Raising a lower bound with T1 and T2 operators, a few at a time: one C–N σ bond and one N–H σ bond of allylamine with its C3–N bond stretched to 3.60 Å

Allylamine (C₃H₇N, SMILES C=CCN, with its heavy atoms numbered from the left), with its C3–N bond stretched from 1.46 to 3.60 Å. Bond lengths in Å: N–H10 1.02. We keep 4 electrons in 4 localized RHF/6-31G* orbitals, and freeze the other 28. Filled in the mean field: 1 = σ(N–H10), 2 = σ(C3–N). Empty: 3 = σ*(C3–N), 4 = σ*(N–H10).

Let a_p and b_p remove an up and a down electron from orbital p, and E_pq = a_p†a_q + b_p†b_q. Then H = Σ h_pq E_pq + ½ Σ (pq|rs) (E_pq E_rs − δ_qr E_ps) is defined by these rounded integrals, with h_pq = h_qp and (pq|rs) = (qp|rs) = (rs|pq). Any others are set to zero. That can drop small repulsion integrals, apart from their mean field, which we add to h. With that and the rounding, this H is only a model of the active space. Energies are in millihartree.
h11 = −2259, h22 = −1328, h33 = −1074, h44 = −1236, h12 = −23, h13 = 4, h14 = −187, h23 = 408, h24 = −13, h34 = 14
(11|11) = 767, (11|22) = 374, (11|33) = 301, (11|44) = 678, (22|22) = 368, (22|33) = 358, (22|44) = 350, (33|33) = 412, (33|44) = 285, (44|44) = 660
(12|12) = 26, (13|13) = 17, (14|14) = 170, (23|23) = 182, (24|24) = 13, (34|34) = 11
(11|13) = 4, (11|14) = 49, (11|23) = −184, (11|24) = 9, (22|12) = 9, (22|13) = −5, (22|14) = 76, (22|23) = −61, (33|12) = 6, (33|13) = −5, (33|14) = 62, (33|23) = 32, (44|13) = 4, (44|14) = 15, (44|23) = −168, (44|24) = 8, (44|34) = 2
(12|13) = −21, (12|14) = 6, (12|23) = −3, (12|24) = 14, (12|34) = −13, (13|14) = −2, (13|24) = −12, (13|34) = 12, (14|23) = −59, (14|24) = −3, (14|34) = 3, (23|24) = −2, (23|34) = −2, (24|34) = −12

E₀ is the lowest energy of this finite-basis H for N↑ = 2 up and N↓ = 2 down electrons. Write u_p = a_p†a_p and d_p = b_p†b_p for the occupations. ⟨H⟩ is linear in the moments, the expectation values of normal-ordered products, which make up the reduced density matrices (RDMs). As H is real, we can take the state to be real, so that a product and its adjoint have the same moment. We also average every state over exchanging up and down, so that ⟨d1⟩ = ⟨u1⟩ and so on. Minimizing ⟨H⟩ over all values of the moments that meet a chosen set of necessary conditions is a semidefinite program, and gives a lower bound (the variational 2-RDM method, or bootstrap).

The N-representability conditions that we impose are:
- Sum rules: ⟨(N↑ − 2)X⟩ = ⟨(N↓ − 2)X⟩ = 0, where X is 1, a_p†a_q or b_p†b_q.
- The square O†O has ⟨O†O⟩ ≥ 0 for every real combination O of the operators in a chosen basis, so that their moment matrix ⟨A†B⟩ is positive semidefinite. It has a block for each way of changing N↑ and N↓, up to exchanging them: a†a (with b†b and 1), a†b, aa, ba, a†a†, a†b†, a and a†. Complete blocks give the P (pair), Q (hole pair) and G (particle–hole) conditions.

For a cubic operator O, the three-body terms cancel in the anticommutator {O†, O} = O†O + OO†, which we take as its square. So ⟨{O†, O}⟩ ≥ 0 is one more condition on the same moments (Erdahl). Cubic operators in the basis get blocks of their own, with entries ⟨{A†, B}⟩. The blocks are a†aa (with b†ba) and b†aa, which if complete give the T2 condition, and aaa and baa, which give T1. As in the T2′ condition, block a†aa can also take linear operators L′ and L″, through ⟨(O + L′)†(O + L′) + (O + L″)(O + L″)†⟩ ≥ 0.

This H is small enough to diagonalize, so we do that first. To make a trial state, we take the main kets of the exact lowest state, and optimize and round their amplitudes. This trial state, which we don't normalize, gives an upper bound. In its kets, pq creates the singlet pair a_p†b_q† + a_q†b_p†, and pp creates a_p†b_p†.
ψ = 500|11 22⟩ − 269|11 33⟩ + 66|11 23⟩ − 44|22 44⟩ + 25|33 44⟩ − 12|12 34⟩ + 7|11 34⟩ − 5|23 44⟩ + 4|14 22⟩ − 3|22 33⟩ − 2|12 33⟩ + 2|14 23⟩ − |13 44⟩ + |22 34⟩ + |24 33⟩
Its energy is U ≈ −4712.462, and its correlation energy, counted from its first ket, is 117. The orbitals hold 1.98, 1.53, 0.47 and 0.02 electrons. By the gap we mean U minus the lower bound, and by a gain or loss a rise or fall of the lower bound. We also use E₀ to judge our progress and decide when to stop.

We start with every linear and quadratic operator in the basis. The bound is then −4714.354.

At each step we look for single operators or small groups that would rule out the current minimizer, and shortlist them, mainly by cheap estimates that use ψ. We try each candidate by solving again, and keep the one that raises the bound most per operator. Those that we show or work through are picked afterwards: the winner, and a sample that favours large gains and violations. Choices are made before rounding, and ties or very near ties are broken arbitrarily. Gains, losses and computed bounds follow from the rounded gaps, so a very small gain or loss shows as zero. Moments, matrix entries, weights and other diagnostics are each rounded from unrounded values, so they can disagree in the last digits, or show as zero when small. Numbers are computed in floating point unless they are called proved. Proved bounds are rounded outwards, and the windows between them come from the printed numbers, as do percentages. By the minimizer we mean the optimal moments, taken near their analytic centre if they aren't unique.

The dual solution is a certificate: it writes ⟨H⟩ as the bound plus nonnegative terms, such as weighted squares. A term's slack is its value in ψ, so the slacks add up to the gap and show where the bound, or ψ, falls short. In a tight certificate, an operator's square can therefore have a large weight only if the operator nearly annihilates ψ. A certificate's split into squares isn't unique, so squares that we quote in different places can come from different splits. If a square averages to −v at the minimizer, forcing it up to zero should raise the bound by about kv²/2, where k is its stiffness. A new operator often gains more than that, since it allows other squares too. One extra solve gives the stiffness of every square: 1/k = gᵀ(∇²Φ)⁻¹g, where g is the gradient of that average with respect to the independent moments, and Φ = −μ Σ log det is the interior-point solver's barrier, summed over the blocks and scalar inequalities, at the central path's point with μ = gap/200.

Step 1. The gap is 1.892. We try 22 candidates, and show 7.
Terms with most slack, taking at most one from each block: the square of a1†a2 + b1†b2 + 0.46 u2 − 0.9 + … with weight 46 has 0.65; the square of a1†b1 + 0.84 a2†b3 + 0.72 a4†b4 − 0.41 a3†b2 + … with weight 132 has 0.18.
add | lowest eigenvector of the enlarged matrix | eigenvalue −v | eigenvector's square in ψ | k | kv²/2 | gain
b1†a3a1, b1†a4a2, b2†a3a2 | 0.8 b2†a3a2 − 0.6 b1†a3a1 + 0.1 b1†a4a2 | −0.0020 | 0.0011 | 150000 | 0.30 | 0.321
b1†a4a2, b2†a4a1, b2†a3a2 | 0.9 b2†a3a2 + 0.5 b2†a4a1 + 0.08 b1†a4a2 | −0.0016 | 0.00057 | 340000 | 0.44 | 0.539
b2†a4a3, b3†a4a2, b4†a4a1 | 0.9 b4†a4a1 + 0.4 b3†a4a2 − 0.2 b2†a4a3 | −0.0017 | 0.00025 | 450000 | 0.65 | 0.476
b2†a4a3, b4†a4a1 | b4†a4a1 + 0.04 b2†a4a3 | −0.00085 | 0.00064 | 570000 | 0.21 | 0.210
b2a2a1, b3a3a1, b4a3a2 | 0.9 b4a3a2 − 0.4 b3a3a1 − 0.2 b2a2a1 | −0.0017 | 0.00025 | 450000 | 0.65 | 0.476
b1a3a1, b2a4a1, b1a4a2 | 0.8 b2a4a1 + 0.6 b1a4a2 − 0.1 b1a3a1 | −0.0020 | 0.0011 | 150000 | 0.30 | 0.321
b1a3a2, b2a4a2 | b1a3a2 − 0.07 b2a4a2 | −0.0012 | 0.00044 | 480000 | 0.35 | 0.332
We keep b1†a4a2, b2†a4a1 and b2†a3a2. To see why b2†a3a2 and b1†a4a2 go together, note that (b2†a3a2)†|12 34⟩ = −(b1†a4a2)†|11 33⟩. These kets have amplitudes −12 and −269 in ψ, so they cancel in the adjoint of b2†a3a2 + 0.045 b1†a4a2. Its square averages to 0.00034 in ψ, against 0.00088 for b2†a3a2 alone. The new certificate has b1†a4a2 in the square of b2†a3a2 + 0.25 b2†a4a1 + 0.08 b1†a4a2, with weight 525.

Step 2. The gap is 1.353. We try 28 candidates, and show 8.
(a) The minimizer has ⟨u4d4⟩ = 0.0091 (0.0078 in ψ) and ⟨u2u4⟩ = 0.0054 (0.0065 in ψ). For A = b4†a4a2 and B = b4†a3a1,
⟨{A†, A}⟩ = ⟨u4⟩ + ⟨u2u4⟩ − ⟨u2d4⟩ − ⟨u4d4⟩ = 0.00063
⟨{A†, B}⟩ = ⟨a1†a3†a4a2⟩ = 0.0158, ⟨{B†, B}⟩ = ⟨u4⟩ + ⟨u1u3⟩ − ⟨u1d4⟩ − ⟨u3d4⟩ = 0.23
So O = A − 0.07B has ⟨{O†, O}⟩ = −0.00046, against 0.00080 in ψ.
Adding b4†a3a1 and b4†a4a2 would give the enlarged matrix the lowest eigenvalue −0.0013, whose eigenvector's square has stiffness 50000, which suggests a gain of 0.042. They gain 0.077, and separately they gain 0.041 and 0.018.
(b) The minimizer has ⟨a1†b3†b4a2⟩ = 0.017 (0.011 in ψ; coefficient −52 in ⟨H⟩) and ⟨a1†b2†b4a3⟩ = 0.029 (0.019 in ψ; coefficient −48 in ⟨H⟩). For A = b2†a3a2, B = b1†a4a2 and C = b4†a2a1,
⟨{A†, A}⟩ = ⟨u2⟩ + ⟨u2u3⟩ − ⟨u2d2⟩ − ⟨u2d3⟩ = 0.00128
⟨{A†, B}⟩ = −⟨a1†b3†b4a2⟩ = −0.0173, ⟨{B†, B}⟩ = ⟨u1⟩ − ⟨u1d2⟩ − ⟨u1d4⟩ + ⟨u2u4⟩ = 0.23
⟨{A†, C}⟩ = ⟨a1†b2†b4a3⟩ = 0.029, ⟨{B†, C}⟩ = ⟨a1†b1†b4a4⟩ = −0.09, ⟨{C†, C}⟩ = ⟨u4⟩ + ⟨u1u2⟩ − ⟨u1d4⟩ − ⟨u2d4⟩ = 0.76
So O = A + 0.06B − 0.03C has ⟨{O†, O}⟩ = −0.00070, against 0.00025 in ψ.
Adding b4†a2a1 would give eigenvalue −0.00068 and stiffness 2100000, so we expect 0.49. It gains 0.325.
(c) The minimizer has ⟨a1†b2†b1a2⟩ = 0.0002 (0.0010 in ψ; coefficient 52 in ⟨H⟩) and ⟨u1u3⟩ = 0.2288 (0.2301 in ψ). For A = b1†a3a1, B = b2†a3a2 and C = b1†a4a2,
⟨{A†, A}⟩ = ⟨u1⟩ + ⟨u1u3⟩ − ⟨u1d1⟩ − ⟨u1d3⟩ = 0.0009
⟨{A†, B}⟩ = −⟨a1†b2†b1a2⟩ = −0.0002, ⟨{B†, B}⟩ = ⟨u2⟩ + ⟨u2u3⟩ − ⟨u2d2⟩ − ⟨u2d3⟩ = 0.0013
⟨{A†, C}⟩ = ⟨a1†a3†a4a2⟩ = 0.016, ⟨{B†, C}⟩ = −⟨a1†b3†b4a2⟩ = −0.017, ⟨{C†, C}⟩ = ⟨u1⟩ − ⟨u1d2⟩ − ⟨u1d4⟩ + ⟨u2u4⟩ = 0.23
So O = A − 0.9B − 0.1C has ⟨{O†, O}⟩ = −0.0016, against 0.0016 in ψ.
Adding b1†a3a1 would give eigenvalue −0.0011 and stiffness 120000, so we expect 0.073. It gains 0.091.
Gains from other candidates: b1†a2a1 → 0.027; b1†a4a3, b4†a3a1 and b4†a4a2 → 0.154; b2†a4a2 → 0.016; b3†a3a1 → 0.025; b2a2a1, b3a3a1 and b4a3a2 → 0.131.
We keep b4†a2a1, which takes two electrons from σ(N–H10) and σ(C3–N) and puts one into σ*(N–H10). Note that b2†a3a2|12 34⟩ = −b4†a2a1|11 22⟩. These kets have amplitudes −12 and 500 in ψ, so they cancel in b2†a3a2 − 0.024 b4†a2a1. Its square averages to 0.00041 in ψ, against 0.00088 for b2†a3a2 alone. The new certificate has b4†a2a1 in the square of b2†a3a2 + 0.06 b2†a4a1 + 0.05 b1†a4a2 − 0.024 b4†a2a1, with weight 597, and its cross terms with b4†a2a1 supply −28 of the coefficient −48 of ⟨a1†b2†b4a3⟩ in ⟨H⟩.

Step 3. The gap is 1.028. We try 26 candidates, and show 10.
Slack in each block or other part of the certificate, leaving out any that rounds to zero: a†a 0.43, a†b 0.17, aa 0.01, ba 0.13, a†a† 0.01, a†b† 0.13, b†aa 0.15.
(a) The minimizer has ⟨a1†b4†b2a2⟩ = 0.0007 (0.0000 in ψ; coefficient 56 in ⟨H⟩) and ⟨a1†b2†b1a3⟩ = 0.0009 (−0.0001 in ψ; coefficient −84 in ⟨H⟩). For A = b2†a4a1, B = b1†a2a1 and C = b2†a3a2,
⟨{A†, A}⟩ = ⟨u2⟩ + ⟨u1u4⟩ − ⟨u1d2⟩ − ⟨u2d4⟩ = 0.0001
⟨{A†, B}⟩ = −⟨a1†b4†b2a2⟩ = −0.0007, ⟨{B†, B}⟩ = ⟨u1⟩ + ⟨u1u2⟩ − ⟨u1d1⟩ − ⟨u1d2⟩ = 0.0006
⟨{A†, C}⟩ = ⟨a1†a4†a3a2⟩ = 0.0003, ⟨{B†, C}⟩ = ⟨a1†b2†b1a3⟩ = 0.0009, ⟨{C†, C}⟩ = ⟨u2⟩ + ⟨u2u3⟩ − ⟨u2d2⟩ − ⟨u2d3⟩ = 0.0012
So O = A + 0.9B − 0.6C has ⟨{O†, O}⟩ = −0.0016, against 0.00062 in ψ.
Adding b1†a2a1 would give eigenvalue −0.0010 and stiffness 39000, so we expect 0.020. It gains 0.035.
(b) The minimizer has ⟨u1u3⟩ = 0.2279 (0.2301 in ψ) and ⟨a1†b2†b1a2⟩ = −0.0003 (0.0010 in ψ; coefficient 52 in ⟨H⟩). For A = b1†a3a1, B = b2†a3a2, C = b1†a4a2 and D = b4†a2a1,
⟨{A†, A}⟩ = ⟨u1⟩ + ⟨u1u3⟩ − ⟨u1d1⟩ − ⟨u1d3⟩ = 0.0010
⟨{A†, B}⟩ = −⟨a1†b2†b1a2⟩ = 0.0003, ⟨{B†, B}⟩ = ⟨u2⟩ + ⟨u2u3⟩ − ⟨u2d2⟩ − ⟨u2d3⟩ = 0.0012
⟨{A†, C}⟩ = ⟨a1†a3†a4a2⟩ = 0.016, ⟨{B†, C}⟩ = −⟨a1†b3†b4a2⟩ = −0.013, ⟨{C†, C}⟩ = ⟨u1⟩ − ⟨u1d2⟩ − ⟨u1d4⟩ + ⟨u2u4⟩ = 0.23
⟨{A†, D}⟩ = −⟨a1†b2†b3a4⟩ = −0.028, ⟨{B†, D}⟩ = ⟨a1†b2†b4a3⟩ = 0.023, ⟨{C†, D}⟩ = ⟨a1†b1†b4a4⟩ = −0.09, ⟨{D†, D}⟩ = ⟨u4⟩ + ⟨u1u2⟩ − ⟨u1d4⟩ − ⟨u2d4⟩ = 0.77
So O = A − 0.8B − 0.1C + 0.05D has ⟨{O†, O}⟩ = −0.0035, against 0.00060 in ψ.
Adding b1†a3a1 would give eigenvalue −0.0022 and stiffness 72000, so we expect 0.17. It gains 0.173.
Gains from other candidates: b2†a2a1 → 0.042; b2†a3a1 → 0.131; b3†a2a1 → 0.141; b3†a3a1 → 0.022; b4†a4a2 → 0.018; b1a3a1, b2a4a1 and b1a4a2 → 0.042; b2a3a2 and b2a4a2 → 0.026; b2a3a2 and b3a4a3 → 0.031.
We keep b1†a3a1, which takes two electrons from σ(N–H10) and σ*(C3–N) and puts one into σ(N–H10). Note that (b1†a3a1)†|12 34⟩ = (b1†a4a2)†|11 33⟩ and (b1†a3a1)†|14 23⟩ = −(b1†a4a2)†|11 33⟩. In ψ, |12 34⟩, |14 23⟩ and |11 33⟩ have amplitudes −12, 2 and −269, so they cancel in the adjoint of b1†a3a1 − 0.052 b1†a4a2. Its square averages to 0.00059 in ψ, against 0.0012 for b1†a3a1 alone. The new certificate has b1†a3a1 in the square of b2†a3a2 − 0.71 b1†a3a1 + 0.09 b1†a4a2 − 0.04 b4†a2a1 + …, with weight 109.

Step 4. The gap is 0.855. We try 24 candidates, and show 9.
Terms with most slack: the square of u3 + d3 + 0.84 u2 − 1.84 + … with weight 235 has 0.19; the square of a2†b3 + 0.68 a4†b4 + 0.56 a1†b4 + 0.53 a1†b1 + … with weight 80 has 0.12.
(a) For A = b2†a4a1, B = b2†a3a2 and C = b3†a2a1,
⟨{A†, A}⟩ = ⟨u2⟩ + ⟨u1u4⟩ − ⟨u1d2⟩ − ⟨u2d4⟩ = 0.00010
⟨{A†, B}⟩ = ⟨a1†a4†a3a2⟩ = 0.00029, ⟨{B†, B}⟩ = ⟨u2⟩ + ⟨u2u3⟩ − ⟨u2d2⟩ − ⟨u2d3⟩ = 0.0012
⟨{A†, C}⟩ = −⟨a2†b2†b4a3⟩ = −0.015, ⟨{B†, C}⟩ = ⟨a1†b2†b3a3⟩ = 0.006, ⟨{C†, C}⟩ = ⟨u3⟩ + ⟨u1u2⟩ − ⟨u1d3⟩ − ⟨u2d3⟩ = 0.75
So O = A − 0.3B + 0.02C has ⟨{O†, O}⟩ = −0.00034, against 0.000065 in ψ.
Adding b3†a2a1 would give eigenvalue −0.00042 and stiffness 800000, so we expect 0.071. It gains 0.128.
(b) The minimizer has ⟨a2†b4†b3a4⟩ = 0.0016 (0.0001 in ψ; coefficient −48 in ⟨H⟩) and ⟨u4⟩ = 0.0098 (0.0090 in ψ). For A = b4a2a1 and B = b3a4a1,
⟨{A†, A}⟩ = 1 − ⟨u1⟩ − ⟨u2⟩ − ⟨u4⟩ + ⟨u1u2⟩ + ⟨u1d4⟩ + ⟨u2d4⟩ = 0.0002
⟨{A†, B}⟩ = ⟨a2†b4†b3a4⟩ = 0.0016, ⟨{B†, B}⟩ = 1 − ⟨u1⟩ − ⟨u3⟩ − ⟨u4⟩ + ⟨u1u4⟩ + ⟨u1d3⟩ + ⟨u3d4⟩ = 0.0009
So O = A − 0.8B has ⟨{O†, O}⟩ = −0.0018, against 0.00049 in ψ.
Adding b4a2a1 and b3a4a1 would give eigenvalue −0.0011 and stiffness 94000, so we expect 0.057. They gain 0.041, though neither helps alone.
Gains from other candidates: b1†a2a1 → 0.049; b1†a4a1 → 0.030; b2†a3a1 → 0.123; b3†a3a1 → 0.019; b3†a4a3 → 0.004; b4†a4a3 → 0.080; b4a2a1, b4a3a1 and b3a4a1 → 0.052.
We keep b3†a2a1, which takes two electrons from σ(N–H10) and σ(C3–N) and puts one into σ*(C3–N). The new certificate has b3†a2a1 in the square of b2†a4a1 − 0.41 b2†a3a2 + 0.08 b1†a3a1 + 0.014 b3†a2a1 + …, with weight 496.

Step 5. The gap is 0.727. We try 25 candidates, and show 9.
Slack by part: a†a 0.38, a†b 0.15, ba 0.09, a†b† 0.03, b†aa 0.08.
add | eigenvector | −v | in ψ | k | kv²/2 | gain
b1†a2a1 | 0.7 b1†a2a1 + 0.6 b1†a3a1 − 0.2 b2†a3a2 + 0.1 b2†a4a1 + … | −0.0022 | 0.00009 | 18000 | 0.044 | 0.050
b1†a3a2 | 0.8 b1†a3a2 + 0.6 b2†a3a2 + 0.2 b1†a3a1 − 0.1 b2†a4a1 + … | −0.00020 | 0.000033 | 160000 | 0.003 | 0.011
b1†a4a3 | 0.9 b1†a3a1 − 0.4 b2†a3a2 − 0.1 b2†a4a1 − 0.019 b1†a4a3 + … | −0.00027 | 0.00011 | 900000 | 0.033 | 0.050
b2†a2a1 | 0.8 b2†a3a2 − 0.5 b2†a4a1 + 0.3 b2†a2a1 + 0.2 b1†a3a1 + … | −0.00023 | 0.000017 | 52000 | 0.001 | 0.006
b3†a3a1 | 0.9 b2†a4a1 − 0.3 b1†a3a1 − 0.3 b2†a3a2 − 0.2 b3†a3a1 + … | −0.00017 | 0.00013 | 96000 | 0.001 | 0.006
b3†a3a2 | 0.9 b1†a3a1 + 0.3 b2†a3a2 + 0.3 b3†a3a2 + 0.05 b2†a4a1 + … | −0.00011 | 0.00036 | 260000 | 0.002 | 0.006
b4†a4a3 | 0.7 b4†a4a3 + 0.7 b2†a3a2 + 0.1 b2†a4a1 − 0.07 b1†a3a1 + … | −0.0013 | 0.00001 | 94000 | 0.079 | 0.117
b3a2a1, b4a2a1, b3a4a1 | 0.8 b4a2a1 − 0.6 b3a4a1 + 0.1 b3a2a1 | −0.0017 | 0.00030 | 88000 | 0.13 | 0.085
b4a2a1, b2a4a1 | 0.8 b4a2a1 + 0.6 b2a4a1 | −0.0011 | 0.00022 | 92000 | 0.056 | 0.061
We keep b4†a4a3, which takes two electrons from σ*(C3–N) and σ*(N–H10) and puts one into σ*(N–H10). The new certificate has b4†a4a3 in the square of b1†a3a1 − 0.94 b4†a4a3 − 0.14 b2†a3a2 − 0.07 b2†a4a1 + …, with weight 319, and its cross terms with b4†a4a3 supply −43 of the coefficient −48 of ⟨a1†b4†b2a3⟩ in ⟨H⟩.

Step 6. The gap is 0.610. We try 24 candidates, and show 9.
(a) The minimizer has ⟨a1†a3†a4a2⟩ = 0.0149 (0.0123 in ψ; coefficient 184 in ⟨H⟩). For A = b1†a3a1, B = b1†a4a2, C = b4†a2a1 and D = b1†a4a3,
⟨{A†, A}⟩ = ⟨u1⟩ + ⟨u1u3⟩ − ⟨u1d1⟩ − ⟨u1d3⟩ = 0.001685
⟨{A†, B}⟩ = ⟨a1†a3†a4a2⟩ = 0.01488, ⟨{B†, B}⟩ = ⟨u1⟩ − ⟨u1d2⟩ − ⟨u1d4⟩ + ⟨u2u4⟩ = 0.234
⟨{A†, C}⟩ = −⟨a1†b2†b3a4⟩ = −0.02671, ⟨{B†, C}⟩ = ⟨a1†b1†b4a4⟩ = −0.089, ⟨{C†, C}⟩ = ⟨u4⟩ + ⟨u1u2⟩ − ⟨u1d4⟩ − ⟨u2d4⟩ = 0.763
⟨{A†, D}⟩ = ⟨d1a1†a4⟩ − ⟨u3a1†a4⟩ = 0.0103, ⟨{B†, D}⟩ = −⟨d1a2†a3⟩ + ⟨u4a2†a3⟩ = −0.046, ⟨{C†, D}⟩ = 0, ⟨{D†, D}⟩ = ⟨u1⟩ − ⟨u1d3⟩ − ⟨u1d4⟩ + ⟨u3u4⟩ = 0.76
So O = A − 0.06B + 0.03C − 0.02D has ⟨{O†, O}⟩ = −0.000072, against 0.00013 in ψ.
Adding b1†a4a3 would give eigenvalue −0.00018 and stiffness 3700000, so we expect 0.060. It gains 0.049.
(b) The minimizer has ⟨a2†b3†b4a3⟩ = 0.0004 (0.0014 in ψ; coefficient −8 in ⟨H⟩). For A = b2†a4a1, B = b3†a3a1 and C = b3†a2a1,
⟨{A†, A}⟩ = ⟨u2⟩ + ⟨u1u4⟩ − ⟨u1d2⟩ − ⟨u2d4⟩ = 0.00020
⟨{A†, B}⟩ = −⟨a2†b3†b4a3⟩ = −0.00042, ⟨{B†, B}⟩ = ⟨u3⟩ + ⟨u1u3⟩ − ⟨u1d3⟩ − ⟨u3d3⟩ = 0.0160
⟨{A†, C}⟩ = −⟨a2†b2†b4a3⟩ = −0.0090, ⟨{B†, C}⟩ = ⟨u1a2†a3⟩ − ⟨d3a2†a3⟩ = 0.0986, ⟨{C†, C}⟩ = ⟨u3⟩ + ⟨u1u2⟩ − ⟨u1d3⟩ − ⟨u2d3⟩ = 0.749
So O = A − 0.2B + 0.04C has ⟨{O†, O}⟩ = −0.000091, against 0.00010 in ψ.
Adding b3†a3a1 would give eigenvalue −0.00020 and stiffness 91000, so we expect 0.002. It gains 0.005.
Gains from other candidates: b1†a2a1 → 0.020; b1†a4a1 → 0.001; b2†a4a2 → 0.026; b2†a4a3 → 0.007; b2†a4a3 and b3†a4a3 → 0.039; b3†a4a1 → 0.029; b4†a4a2 → 0.023.
We keep b1†a4a3, which takes two electrons from σ*(C3–N) and σ*(N–H10) and puts one into σ(N–H10). The new certificate has b1†a4a3 in the square of b1†a3a1 + 0.55 b4†a4a3 − 0.15 b2†a3a2 − 0.023 b1†a4a3 + …, with weight 477, and its cross terms with b1†a4a3 supply 12 of the coefficient 60 of ⟨d4a1†a4⟩ in ⟨H⟩.

Step 7. The gap is 0.561. We try 23 candidates, and show 7.
Terms with most slack: the square of u3 + d3 + 0.84 a2†a3 − 1.78 + … with weight 157 has 0.19; the square of a1†b4 + 0.48 a1†b1 + 0.42 a2†b3 + 0.33 a2†b2 + … with weight 254 has 0.09.
(a) The minimizer has ⟨d4a2†a3⟩ = −0.0007 (0.0005 in ψ; coefficient −672 in ⟨H⟩) and ⟨u3d4⟩ = 0.0040 (0.0031 in ψ). For A = b4†a4a3, B = b4†a4a2 and C = b1†a4a3,
⟨{A†, A}⟩ = ⟨u4⟩ + ⟨u3u4⟩ − ⟨u3d4⟩ − ⟨u4d4⟩ = 0.0001
⟨{A†, B}⟩ = ⟨u4a2†a3⟩ − ⟨d4a2†a3⟩ = 0.0012, ⟨{B†, B}⟩ = ⟨u4⟩ + ⟨u2u4⟩ − ⟨u2d4⟩ − ⟨u4d4⟩ = 0.0018
⟨{A†, C}⟩ = ⟨a1†a4⟩ − ⟨d3a1†a4⟩ − ⟨d4a1†a4⟩ = 0.007, ⟨{B†, C}⟩ = −⟨a1†b2†b3a4⟩ = −0.026, ⟨{C†, C}⟩ = ⟨u1⟩ − ⟨u1d3⟩ − ⟨u1d4⟩ + ⟨u3u4⟩ = 0.76
So O = A − 0.7B − 0.03C has ⟨{O†, O}⟩ = −0.0015, against 0.00033 in ψ.
Adding b4†a4a2 would give eigenvalue −0.0013 and stiffness 19000, so we expect 0.016. It gains 0.019.
(b) The minimizer has ⟨u3d4⟩ = 0.0040 (0.0031 in ψ) and ⟨a1†b4†b3a3⟩ = −0.0005 (0.0000 in ψ; coefficient 48 in ⟨H⟩). For A = b4†a4a3 and B = b3†a4a1,
⟨{A†, A}⟩ = ⟨u4⟩ + ⟨u3u4⟩ − ⟨u3d4⟩ − ⟨u4d4⟩ = 0.00015
⟨{A†, B}⟩ = −⟨a1†b4†b3a3⟩ = 0.00053, ⟨{B†, B}⟩ = ⟨u3⟩ + ⟨u1u4⟩ − ⟨u1d3⟩ − ⟨u3d4⟩ = 0.0002
So O = A − 0.9B has ⟨{O†, O}⟩ = −0.00064, against 0.000044 in ψ.
Adding b3†a4a1 would give eigenvalue −0.00060 and stiffness 66000, so we expect 0.012. It gains 0.032.
Gains from other candidates: b1†a2a1 → 0.026; b2†a4a3 and b3†a4a3 → 0.043; b3†a4a3 → 0.031; b4†a3a2 → 0.004; b4a2a1 and b3a3a2 → 0.006.
We keep b3†a4a1, which takes two electrons from σ(N–H10) and σ*(N–H10) and puts one into σ*(C3–N). Since b3†a4a1 takes an electron from the nearly empty σ*(N–H10), and its adjoint puts an electron into the nearly full σ(N–H10), both nearly annihilate ψ, and its square averages to about 0 there. The new certificate has b3†a4a1 in the square of b2†a4a1 + 0.31 b3†a4a1 − 0.25 b4†a4a3 + 0.14 b1†a3a1 + …, with weight 630, and its cross terms with b3†a4a1 supply 393 of the coefficient 1632 of ⟨a2†a3⟩ in ⟨H⟩.

Step 8. The gap is 0.529. We try 23 candidates, and show 8.
(a) The minimizer has ⟨a1†a2⟩ = 0.0022 (0.0010 in ψ; coefficient −92 in ⟨H⟩) and ⟨d1a1†a3⟩ = −0.0008 (0.0004 in ψ; coefficient 16 in ⟨H⟩). For A = b2†a4a1, B = b1†a4a1, C = b3†a4a1 and D = b4†a4a3,
⟨{A†, A}⟩ = ⟨u2⟩ + ⟨u1u4⟩ − ⟨u1d2⟩ − ⟨u2d4⟩ = 0.000171
⟨{A†, B}⟩ = ⟨a1†a2⟩ − ⟨d1a1†a2⟩ − ⟨d4a1†a2⟩ = 0.000297, ⟨{B†, B}⟩ = ⟨u1⟩ + ⟨u1u4⟩ − ⟨u1d1⟩ − ⟨u1d4⟩ = 0.00080
⟨{A†, C}⟩ = ⟨a2†a3⟩ − ⟨d1a2†a3⟩ − ⟨d4a2†a3⟩ = 0.000016, ⟨{B†, C}⟩ = ⟨a1†a3⟩ − ⟨d1a1†a3⟩ − ⟨d4a1†a3⟩ = 0.000250, ⟨{C†, C}⟩ = ⟨u3⟩ + ⟨u1u4⟩ − ⟨u1d3⟩ − ⟨u3d4⟩ = 0.00014
⟨{A†, D}⟩ = −⟨a1†b4†b2a3⟩ = −0.000067, ⟨{B†, D}⟩ = −⟨a1†b3†b1a4⟩ = 0.000119, ⟨{C†, D}⟩ = −⟨a1†b4†b3a3⟩ = 0.000056, ⟨{D†, D}⟩ = ⟨u4⟩ + ⟨u3u4⟩ − ⟨u3d4⟩ − ⟨u4d4⟩ = 0.00014
So O = A − 0.6B + 0.6C + 0.6D has ⟨{O†, O}⟩ = −0.000083, against 0.00024 in ψ.
Adding b1†a4a1 would give eigenvalue −0.00013 and stiffness 270000, so we expect 0.002. It gains 0.005.
(b) The minimizer has ⟨u3d4⟩ = 0.0043 (0.0031 in ψ). For A = b4†a4a3, B = b1†a3a1 and C = b3†a4a3,
⟨{A†, A}⟩ = ⟨u4⟩ + ⟨u3u4⟩ − ⟨u3d4⟩ − ⟨u4d4⟩ = 0.00014
⟨{A†, B}⟩ = ⟨a1†b4†b1a4⟩ = 0.00043, ⟨{B†, B}⟩ = ⟨u1⟩ + ⟨u1u3⟩ − ⟨u1d1⟩ − ⟨u1d3⟩ = 0.0017
⟨{A†, C}⟩ = ⟨a3†a4⟩ − ⟨d3a3†a4⟩ − ⟨d4a3†a4⟩ = −0.0020, ⟨{B†, C}⟩ = ⟨a1†b3†b1a4⟩ = −0.0001, ⟨{C†, C}⟩ = ⟨u3⟩ + ⟨u3u4⟩ − ⟨u3d3⟩ − ⟨u3d4⟩ = 0.014
So O = A − 0.2B + 0.1C has ⟨{O†, O}⟩ = −0.00022, against 0.00017 in ψ.
Adding b3†a4a3 would give eigenvalue −0.00039 and stiffness 250000, so we expect 0.019. It gains 0.045.
Gains from other candidates: b2†b1a3, b3†b1a3 and b3†b1a4 → 0.017; b1†a2a1 → 0.031; b2†a2a1 → 0.034; b2†a4a2, b3†a4a3 and b4†a4a2 → 0.095; b4†a4a2 → 0.033; b4a4a1 → 0.002.
We keep b3†a4a3, which takes two electrons from σ*(C3–N) and σ*(N–H10) and puts one into σ*(C3–N).

Step 9. The gap is 0.484. We try 22 candidates.
Slack by part: a†a 0.209, a†b 0.119, ba 0.053, a†b† 0.027, b†aa 0.076.
As a check, we then solve for each operator not yet in block b†aa, with these gains: b1†a2a1 → 0.027; b1†a4a1 → 0.003; b1†a3a2 → 0.001; b2†a2a1 → 0.007; b2†a3a1 → 0.001; b2†a4a2 → 0.004; b2†a4a3 → 0.006; b3†a3a1 → 0.003; b3†a3a2 → 0.045; b3†a4a2 → 0.007; b4†a3a1 → 0.006; b4†a4a1 → 0.002; b4†a3a2 → 0.009; b4†a4a2 → 0.039.
And for each not yet in block baa: b1a2a1 → 0.000; b2a2a1 → 0.000; b3a2a1 → 0.000; b4a2a1 → 0.000; b1a3a1 → 0.000; b2a3a1 → 0.000; b3a3a1 → 0.000; b4a3a1 → 0.000; b1a4a1 → 0.000; b2a4a1 → 0.000; b3a4a1 → 0.000; b4a4a1 → 0.002; b1a3a2 → 0.000; b2a3a2 → 0.000; b3a3a2 → 0.000; b4a3a2 → 0.000; b1a4a2 → 0.000; b2a4a2 → 0.000; b3a4a2 → 0.000; b4a4a2 → 0.000; b1a4a3 → 0.000; b2a4a3 → 0.000; b3a4a3 → 0.000; b4a4a3 → 0.000.
The best of these is also the best of our candidates. We keep b3†a3a2, which takes two electrons from σ(C3–N) and σ*(C3–N) and puts one into σ*(C3–N).

Step 10. The gap is 0.439. We try 23 candidates, and show 12.
(a) The minimizer has ⟨a3†b4†b3a4⟩ = −0.0007 (0.0012 in ψ; coefficient 22 in ⟨H⟩). For A = b3†a3a2, B = b4†a4a2, C = b3†a4a3 and D = b1†a4a3,
⟨{A†, A}⟩ = ⟨u3⟩ + ⟨u2u3⟩ − ⟨u2d3⟩ − ⟨u3d3⟩ = 0.0011
⟨{A†, B}⟩ = −⟨a3†b4†b3a4⟩ = 0.00072, ⟨{B†, B}⟩ = ⟨u4⟩ + ⟨u2u4⟩ − ⟨u2d4⟩ − ⟨u4d4⟩ = 0.0018
⟨{A†, C}⟩ = −⟨u3a2†a4⟩ + ⟨d3a2†a4⟩ = 0.0009, ⟨{B†, C}⟩ = −⟨a2†b3†b4a3⟩ = −0.0021, ⟨{C†, C}⟩ = ⟨u3⟩ + ⟨u3u4⟩ − ⟨u3d3⟩ − ⟨u3d4⟩ = 0.013
⟨{A†, D}⟩ = ⟨a1†b2†b4a3⟩ = 0.020, ⟨{B†, D}⟩ = −⟨a1†b2†b3a4⟩ = −0.025, ⟨{C†, D}⟩ = ⟨a1†a3⟩ − ⟨d3a1†a3⟩ − ⟨d4a1†a3⟩ = −0.001, ⟨{D†, D}⟩ = ⟨u1⟩ − ⟨u1d3⟩ − ⟨u1d4⟩ + ⟨u3u4⟩ = 0.76
So O = A − 0.9B − 0.2C − 0.06D has ⟨{O†, O}⟩ = −0.0017, against 0.0018 in ψ.
Adding b4†a4a2 would give eigenvalue −0.0011 and stiffness 30000, so we expect 0.018. It gains 0.024.
(b) The minimizer has ⟨a3†b4†b3a4⟩ = −0.0007 (0.0012 in ψ; coefficient 22 in ⟨H⟩) and ⟨u1d3⟩ = 0.2282 (0.2299 in ψ). For A = b3a4a1, B = b4a3a1 and C = b1a2a1,
⟨{A†, A}⟩ = 1 − ⟨u1⟩ − ⟨u3⟩ − ⟨u4⟩ + ⟨u1u4⟩ + ⟨u1d3⟩ + ⟨u3d4⟩ = 0.0011
⟨{A†, B}⟩ = ⟨a3†b4†b3a4⟩ = −0.00072, ⟨{B†, B}⟩ = 1 − ⟨u1⟩ − ⟨u3⟩ − ⟨u4⟩ + ⟨u1u3⟩ + ⟨u1d4⟩ + ⟨u3d4⟩ = 0.0018
⟨{A†, C}⟩ = ⟨a1†b2†b4a3⟩ = 0.020, ⟨{B†, C}⟩ = ⟨a1†b2†b3a4⟩ = 0.025, ⟨{C†, C}⟩ = 1 − 2⟨u1⟩ − ⟨u2⟩ + ⟨u1u2⟩ + ⟨u1d1⟩ + ⟨u1d2⟩ = 0.76
So O = A + 0.9B − 0.05C has ⟨{O†, O}⟩ = −0.0011, against 0.0022 in ψ.
Adding b1a2a1, b4a3a1 and b3a4a1 would give eigenvalue −0.00061 and stiffness 24000, so we expect 0.004. They gain 0.003, though none of them helps alone.
Gains from other candidates: b1†a4a1 → 0.005; b1†a3a2 → 0.001; b2†a2a1 → 0.009; b3†a3a1 → 0.006; b3†a4a2 → 0.004; b4†a3a1 and b4†a4a2 → 0.058; b4†a4a1 → 0.004; b4†a3a2 → 0.005; b2a3a2 and b3a4a2 → 0.001; b3a4a2, b2a4a3 and b3a4a3 → 0.004.
We keep b4†a3a1 and b4†a4a2. Note that b3†a3a2|12 34⟩ = −b4†a3a1|11 33⟩. These kets have amplitudes −12 and −269 in ψ, so they cancel in b3†a3a2 + 0.045 b4†a3a1. Its square averages to 0.00048 in ψ, against 0.0010 for b3†a3a2 alone. The new certificate has b4†a3a1 in the square of b3†a3a2 − 0.9 b4†a4a2 − 0.82 b4†a4a3 + 0.09 b4†a3a1 + …, with weight 53, and its cross terms with b4†a3a1 supply −9.5 of the coefficient −52 of ⟨a1†b3†b4a2⟩ in ⟨H⟩.

In tables, O combines the new operators, and perhaps some already in the basis, so that its square has a negative average at the minimizer.

Steps 11 to 15, showing only what we keep:
step | gap | add | O | ⟨{O†, O}⟩ | in ψ | gain
11 | 0.381 | b2†a3a1, b2†a4a2, b2†a4a3 | b3†a4a3 − 0.7 b2†a4a2 − 0.22 b2†a4a3 + 0.06 b2†a3a1 | −0.0011 | 0.00032 | 0.178
12 | 0.203 | b1†a2a1 | b1†a2a1 − 0.8 b3†a3a2 − 0.7 b4†a4a2 | −0.00045 | 0.000025 | 0.022
13 | 0.181 | b1†a4a1 | b3†a4a1 − 0.8 b1†a4a1 − 0.5 b2†a4a2 − 0.06 b2†a4a3 | −0.00015 | 0.000066 | 0.020
14 | 0.161 | b2†a2a1 | b2†a2a1 + 0.8 b1†a2a1 + 0.24 b2†a3a1 | −0.00017 | 0.00018 | 0.015
15 | 0.146 | b3†a4a2 | (no short one found with round coefficients and a sizeable violation) | – | – | 0.007

With 20 operators added, the bound is −4712.601 and the gap is 0.139. We stop here, because little is left to gain in this way.

To judge what completing one block would gain, we can add up kv²/2 over the negative eigenvectors that it would have at the last minimizer:
block | lowest eigenvalue | Σ kv²/2 | gain
a†aa | −0.00059 | 0.081 | 0.096
b†aa | −0.000046 | 0.003 | 0.006
aaa | 0 | 0 | 0.000
baa | −0.000046 | 0.003 | 0.006
Completing every cubic block would leave a gap of 0.043.

To see which of the first 14 choices still matter, we take each out of the final basis in turn:
operators | gain when added | loss if removed now
b1†a4a2, b2†a4a1, b2†a3a2 | 0.539 | 0.138
b4†a2a1 | 0.325 | 0.022
b1†a3a1 | 0.173 | 0.055
b3†a2a1 | 0.128 | 0.003
b4†a4a3 | 0.117 | 0.003
b1†a4a3 | 0.049 | 0.014
b3†a4a1 | 0.032 | 0.024
b3†a4a3 | 0.045 | 0.097
b3†a3a2 | 0.045 | 0.043
b4†a3a1, b4†a4a2 | 0.058 | 0.056
b2†a3a1, b2†a4a2, b2†a4a3 | 0.178 | 0.126
b1†a2a1 | 0.022 | 0.036
b1†a4a1 | 0.020 | 0.028
b2†a2a1 | 0.015 | 0.010

A cheaper search takes the candidate with the highest score per operator at each step, without trying the others. Let −v be the lowest eigenvalue that the candidate's block would have at the minimizer, and s the average in ψ of that eigenvector's square. From the same start, each score picks up to 13 operators, and stops sooner if it finds no candidate that fits. These are its picks, and the gap after each:
By the violation v: b1†a3a1, b1†a4a2 and b2†a3a2 → 1.571; b2†a4a1 → 1.262; b4†a2a1 → 0.855; b1†a2a1 → 0.806; b4†a4a2 → 0.695; b1†a4a3, b3†a3a2 and b4†a3a1 → 0.514; b2†a4a3 → 0.442; b3†a4a3 and b4†a4a3 → 0.358.
By the relative violation v/(v + s): b3†a4a1 and b4†a4a3 → 1.887; b1†a4a3 → 1.823; b4†a3a2 → 1.821; b3†a3a2 → 1.429; b4†a3a1 → 1.028; b1†a3a1 → 0.946; b4†a4a2 → 0.859; b1†a2a1 → 0.820; b1†a3a2 → 0.810; b3†a4a3 → 0.655; b2†a4a3 → 0.565; b2†a4a1 → 0.552.
By their product v²/(v + s): b2†a4a3, b3†a4a2 and b4†a4a1 → 1.416; b4†a3a2 → 1.199; b1†a4a3, b3†a3a2, b4†a3a1 and b4†a4a2 → 0.886; b4†a4a3 → 0.755; b1†a3a1 → 0.610; b3†a4a1 → 0.557; b3†a4a3 → 0.533; b1†a2a1 → 0.493.
By the estimate kv²/2, capped at gap × v/(v + s): b2†a4a3, b3†a4a2 and b4†a4a1 → 1.416; b4†a3a2 → 1.199; b4†a3a1 → 1.071; b1†a4a3, b2†a3a2, b3†a3a2 and b4†a4a2 → 0.795; b1†a3a1, b1†a4a2 and b4†a2a1 → 0.520; b4†a4a3 → 0.400.
The search above left 0.381 after 13 operators.

The sum-of-squares certificate for the conditions that we chose, rounded to rational numbers and verified in exact arithmetic, proves E₀ ≥ −4712.601. These are some of its main squares:
weight | operator | slack
378 | b1†b4 + 0.94 a1†a4 − 0.16 b2†b3 − 0.29 + … | 0.034
255 | a2†b2† + 0.49 a3†b3† − 0.19 a2†b3† − 0.19 a3†b2† + … | 0.040
79 | b3a3 + 0.49 b2a2 + 0.16 b3a2 + 0.16 b2a3 + … | 0.017
306 | b1†a3a1 − 0.69 b2†a3a2 − 0.44 b4†a4a3 + 0.41 b2†a4a1 + … | 0.005
209 | b1†a4a1 − 0.85 b3†a4a3 + 0.78 b2†a4a2 − 0.28 b2†a3a2 + … | 0.004
160 | b4†a4a3 − 0.84 b4†a4a2 − 0.49 b2†a4a1 − 0.43 b2†a3a2 + … | 0.002
Since b2†a4a1 takes an electron from the nearly empty σ*(N–H10), and its adjoint puts an electron into the nearly full σ(N–H10), both nearly annihilate ψ, and its square averages to only 0.0002 there.

With the trial state, we have proved −4712.601 ≤ E₀ ≤ −4712.461, a window of 0.140, or 0.12% of ψ's correlation energy. Our earlier diagonalization gave E₀ ≈ −4712.497, so the lower bound is off by 0.104 and the upper by 0.036.